Spin-3/2 Ising model on the spinel cation lattice, with J₁, J₂, J₃ and D

The infinite spinel cation lattice has sites (1,1,−3), (3,−1,−1) of type A and (0,0,0), (2,2,0), (2,0,2), (0,2,2) of type B, repeated with periods (4,4,0), (4,0,4) and (0,4,4), with metric R² = x² + y² + z². Each site has a doubled spin S = ±1 or ±3, and H = Σ J SᵢSⱼ + Σ D Sᵢ², counting each pair once, with couplings labelled by symmetry class.

class | R² | example | pairs per site
1 | 8 | (0,0,0) to (2,2,0), B–B | 2
2 | 11 | (−3,1,1) to (0,0,0), A–B | 4
3 | 12 | (−1,3,−1) to (−3,1,1), A–A | 2/3

Bound the ground-state energy per site, E₀, for (J₁, J₂, J₃, D) = (−5, 2, 5, 10), (12, −1, 4, 13), (5, −2, 4, 7) and (8, −5, −3, −1).

With spatial averages Q = ⟨S²⟩ and C = ⟨SᵢSⱼ⟩, the energy per site is E = 2J₁C₁ + 4J₂C₂ + (2/3)J₃C₃ + (1/3)DQ_A + (2/3)DQ_B. An inequality that holds in every state of a small cluster can be averaged over all the cluster's symmetry images. That makes it a linear constraint on these moments in any configuration, periodic or not. Below, a, b, c, … are the values on a cluster's sites, in order, and brackets give the classes of their pairs. Each step adds a constraint that the last optimum violates, and minimizes E again. The steps were picked from a wider search, with the final certificate known.

For (−5, 2, 5, 10), E = (10/3)Q_A + (20/3)Q_B − 10C₁ + 8C₂ + (10/3)C₃. Term by term, E ≥ −182 at the moments (Q_A, Q_B, C₁, C₂, C₃) = (1, 1, 9, −9, −9).
On the pair a (0,0,0), b (−3,1,1) [types BA; in class 2], L₁ = ⟨(a+b)²⟩ = Q_A + Q_B + 2C₂ ≥ 0. It was −16 at the last optimum; now linear programming gives E ≥ −370/3 at (9, 1, 9, −5, −9).
On (0,0,0), (2,2,0) [types BB; in class 1], ⟨(b−a)²⟩ = 2Q_B − 2C₁, so L₂ = Q_B − C₁ ≥ 0. It was −8; now E ≥ −102 at (9, 9, 9, −9, −9).
On the triangle a (−1,3,−1), b (0,0,0), c (−3,1,1) [types ABA; ab, bc in class 2; ac in 3], ⟨(a+b+c)²⟩ = 2Q_A + Q_B + 4C₂ + 2C₃ ≥ 1, as the sum is odd, so L₃ = −1 + 2Q_A + Q_B + 4C₂ + 2C₃ ≥ 0. It was −28; now E ≥ −166/3 at (9, 9, 9, −9, 5).
On the sites of L₃, (2a+3b+2c)² ≥ 1 gives L₄ = −1 + 8Q_A + 9Q_B + 24C₂ + 8C₃ ≥ 0. It was −24; now E ≥ −154/3 at (3, 9, 9, −6, 5).
The certificate is E + 154/3 = (25/6)L₂ + L₃ + (1/6)L₄ + (35/6)(9 − C₁), in which no term is negative. From above, a search of periodic cells suggests S = −3 where x ≡ 1 mod 4; S = −1 for 3; otherwise S = +3 (6-site cell). Per cell SᵢSⱼ sums to 108 over 12, −144 over 24 and 12 over 4 pairs, and the moments are (5, 9, 9, −6, 3), so E₀ = −154/3.
Relative to the ordering energy (a uniformly random configuration’s energy minus this one’s), 50 + 154/3 = 304/3, the gap went 129%, 71%, 50%, 3.9%, 0, and dropping one constraint reopens it to 33% (L₂), 11% (L₃) or 3.9% (L₄).

For (12, −1, 4, 13), E = (13/3)Q_A + (26/3)Q_B + 24C₁ − 4C₂ + (8/3)C₃. With L₁ to L₄, E ≥ −263 at (1, 1, −9, 9, −9).
On the sites of L₂, ⟨(a+b)²⟩ = 2Q_B + 2C₁, so L₅ = Q_B + C₁ ≥ 0. It was −8; now E ≥ −581/3 at (1, 9, −9, 9, −9).
On (−1,3,−1), (−3,1,1) [types AA; in class 3], ⟨(a+b)²⟩ = 2Q_A + 2C₃, so L₆ = Q_A + C₃ ≥ 0. It was −8; now E ≥ −517/3 at (1, 9, −9, 9, −1).
On the sites of L₁, L₇ = ⟨(b−a)²⟩ = Q_A + Q_B − 2C₂ ≥ 0. It was −8; now E ≥ −159 at (9, 9, −9, 9, −9).
On the regular tetrahedron a (0,0,0), b (2,2,0), c (2,0,2), d (0,2,2) [types BBBB; all pairs in class 1], ⟨(a+b+c+d)²⟩ = 4Q_B + 12C₁, so L₈ = Q_B + 3C₁ ≥ 0. It was −18; now E ≥ −15 at (9, 9, −3, 9, −9).
On a (−1,3,−1), b (0,0,0), c (2,2,0), d (−3,1,1), e (2,0,2), f (0,2,2) [types ABBABB], add these lines, whose means follow the arrows:
  a² + d² → 2Q_A
  2(b² + c² + e² + f²) → 8Q_B
  4(bc + bf + cf) + 3(be + ce + ef) → 21C₁
  −(bd + df) − 2(ab + ac + af) → −8C₂
  2ad → 2C₃
  de − cd → 0, in a further class 5, with R² = 27
Over 4⁶ states the least sum is 1, so L₉ = −1 + 2Q_A + 8Q_B + 21C₁ − 8C₂ + 2C₃ ≥ 0. It was −64; now E ≥ 7/3 at (1, 1, −1/3, 0, −1).
The certificate is E − 7/3 = (1/9)L₃ + (4/3)L₆ + (37/9)L₈ + (5/9)L₉ + (5/3)(−1 + Q_A). Take S = −1 where z ≡ 2, 3 mod 4; otherwise S = +1 (6-site cell). Per cell SᵢSⱼ sums to −4 over 12, 0 over 24 and −4 over 4 pairs, which matches the optimum, so E₀ = 7/3.
Relative to the ordering energy, 65 − 7/3 = 188/3, the gap went 423%, 313%, 279%, 257%, 28%, 0, and dropping one constraint reopens it to 8.5% (L₆), 48% (L₈) or 28% (L₉). Dropping just L₃ costs nothing. For general couplings the multipliers are (3J₂ + 4D − 4J₁)/9 on L₃, (4J₁ + 2J₃ − 4D)/3 on L₆, (20J₁ + 21J₂ − 14D)/9 on L₈, (2D − 2J₁ − 3J₂)/9 on L₉ and (D − 2J₃)/3 on (−1 + Q_A). Varying D alone, the proof holds for 51/4 ≤ D ≤ 14.

For (5, −2, 4, 7), E = (7/3)Q_A + (14/3)Q_B + 10C₁ − 8C₂ + (8/3)C₃. With L₁ to L₉, E ≥ −683/21 at (9, 9, 1/21, 9, −9).
On (0,0,0), (−3,1,1), (0,2,2) [types BAB; ac in 1; ab, bc in 2], (a−b+c)² ≥ 1 gives L₁₀ = −1 + Q_A + 2Q_B + 2C₁ − 4C₂ ≥ 0. It was −208/21; now E ≥ −335/17 at (9, 9, −19/17, 101/17, −9).
On the sites of L₃, (a−b+c)² ≥ 1 gives L₁₁ = −1 + 2Q_A + Q_B − 4C₂ + 2C₃ ≥ 0. It was −268/17; now E ≥ −335/57 at (9, 9, −37/19, 105/19, −37/19).
On a (1,1,−3), b (3,−1,−1), c (0,0,0), d (2,2,0), e (1,−3,1), f (2,0,2) [types AABBAB], add:
  6b² + a² + e² → 8Q_A
  10(d² + f²) + 6c² → 26Q_B
  8(cd + cf + df) → 24C₁
  −6(ac + ce) − 8(ad + bd + bf + ef) − 12bc → −56C₂
  6(ab + be) → 12C₃
Over 4⁶ states the least sum is −18, so L₁₂ = 9 + 4Q_A + 13Q_B + 12C₁ − 28C₂ + 6C₃ ≥ 0. It was −528/19; now E ≥ −13/3 at (9, 9, −7/3, 7/2, −6).
On a (1,1,−3), b (3,−1,−1), c (0,0,0), d (1,−3,1), e (5,1,1) [types AABAA; ac, bc, cd in 2; ab, bd, be in 3; ce in 5; ad, ae, de in a further class 6, with R² = 32], ⟨(a+b−c+d−e)²⟩ = 4Q_A + Q_B − 6C₂ + 2C₃ + 2C₅ − 2C₆ ≥ 1, so −1 + 4Q_A + Q_B − 6C₂ + 2C₃ + 2C₅ − 2C₆ ≥ 0. On a (1,1,−3), b (3,−1,−1), c (0,0,0), d (2,2,0), e (1,−3,1), f (5,1,1), g (2,0,2) [types AABBAAB; cd, cg, dg in 1; ac, ad, bc, bd, bg, ce, df, eg, fg in 2; ab, be, bf in 3; ag, cf, de in 5; ae, af, ef in 6], ⟨(a+3b−c−d+e+f−g)²⟩ = 12Q_A + 3Q_B + 6C₁ − 30C₂ + 18C₃ − 6C₅ + 6C₆ ≥ 1, so −1 + 12Q_A + 3Q_B + 6C₁ − 30C₂ + 18C₃ − 6C₅ + 6C₆ ≥ 0. Adding these two with weights 3 and 1 cancels C₅ and C₆ and leaves −4 + 24Q_A + 6Q_B + 6C₁ − 48C₂ + 24C₃ ≥ 0, or L₁₃ = −2 + 12Q_A + 3Q_B + 3C₁ − 24C₂ + 12C₃ ≥ 0. It was −30; now E ≥ −5/3 at (9, 1, −1/3, 0, −9).
The certificate is E + 5/3 = (58/135)L₉ + (26/135)L₁₁ + (8/135)L₁₂ + (4/45)L₁₃ + (29/135)(9 − Q_A). Take S = −3 where z ≡ 1 mod 4; S = +3 for 3; S = −1 for 2; otherwise S = +1 (6-site cell). Per cell SᵢSⱼ sums to −4 over 12, 0 over 24 and −36 over 4 pairs, which matches the optimum, so E₀ = −5/3.
Relative to the ordering energy, 35 + 5/3 = 110/3, the gap went 84%, 49%, 11%, 7.3%, 0, and dropping one constraint reopens it to 9.7% (L₉), 5.7% (L₁₂) or 7.3% (L₁₃). Dropping just L₁₁ costs nothing. As C₁ = −1/3 + (2/45)L₉ − (37/90)L₁₁ − (1/90)L₁₂ + (1/15)L₁₃ + (1/45)(9 − Q_A), any configuration within ε of E₀ has −1/3 − (111/52)ε ≤ C₁ ≤ −1/3 + (3/4)ε.

For (8, −5, −3, −1), E = −(1/3)Q_A − (2/3)Q_B + 16C₁ − 20C₂ − 2C₃. With L₁ to L₁₃, E ≥ −175 at (9, 9, −3, 5, 9).
On the sites of L₁₀, −ab + ac − bc ≥ −9 in all 4³ states, so L₁₄ = 9 + C₁ − 2C₂ ≥ 0. It was −4; now E ≥ −135 at (9, 9, −3, 3, 9).
On the sites of L₉, add:
  bc + be + bf + ce + cf + ef → 6C₁
  −(ab + af) − 2ac → −4C₂
  −2ad → −2C₃
  cd − de → 0, in class 5
Over 4⁶ states the least sum is −36, so L₁₅ = 18 + 3C₁ − 2C₂ − C₃ ≥ 0. It was −6; now E ≥ −123 at (9, 9, −3, 3, 3).
On a (0,0,0), b (2,2,0), c (−1,−1,3), d (3,3,3) [types BBAA; ab in 1; ac, bd in 2; ad, bc in a further class 5′, with R² = 27; cd in 6], ⟨(b+c−a−d)²⟩ = 2Q_A + 2Q_B − 2C₁ − 4C₂ + 4C₅′ − 2C₆, so Q_A + Q_B − C₁ − 2C₂ + 2C₅′ − C₆ ≥ 0. On the centred tetrahedron a (5,−3,−3), b (1,1,−3), c (3,−1,−1), d (1,−3,1), e (5,1,1) [types AAAAA; ac, bc, cd, ce in 3; ab, ad, ae, bd, be, de in 6], ⟨(a+b−c+d+e)²⟩ = 5Q_A − 8C₃ + 12C₆ ≥ 1, so −1 + 5Q_A − 8C₃ + 12C₆ ≥ 0. On a (3,−1,−1), b (0,0,0), c (2,2,0), d (2,0,2), e (0,2,2) [types ABBBB; bc, bd, be, cd, ce, de in 1; ab, ac, ad in 2; ae in 5′], ⟨(2b+2c+2d+e−a)²⟩ = Q_A + 13Q_B + 36C₁ − 12C₂ − 2C₅′ ≥ 0. Adding these three with weights 12, 1 and 12 cancels C₅′ and C₆ and leaves L₁₆ = −1 + 29Q_A + 168Q_B + 420C₁ − 168C₂ − 8C₃ ≥ 0. It was −16; now E ≥ −1229/10 at (9, 9, −59/20, 121/40, 31/10).
The certificate is E + 1229/10 = (301/40)L₁₄ + (39/20)L₁₅ + (1/160)L₁₆ + (247/480)(9 − Q_A) + (103/60)(9 − Q_B). Take S = +3 where x − y + z ≡ 4 mod 8; otherwise S = −3 (6-site cell). Per cell SᵢSⱼ sums to 0 over 12, 108 over 24 and 36 over 4 pairs, and the moments are (9, 9, 0, 9/2, 9), so −1229/10 ≤ E₀ ≤ −117. The gap, (1/160)·944 = 59/10, comes from L₁₆ = 944. The search did not close it.
Relative to the ordering energy, −5 + 117 = 112, the gap went 52%, 16%, 5.4%, 5.3%, and dropping one constraint widens it to 30% (L₁₄), 15% (L₁₅) or 5.4% (L₁₆).

The searches whose results were kept took 0.7 s.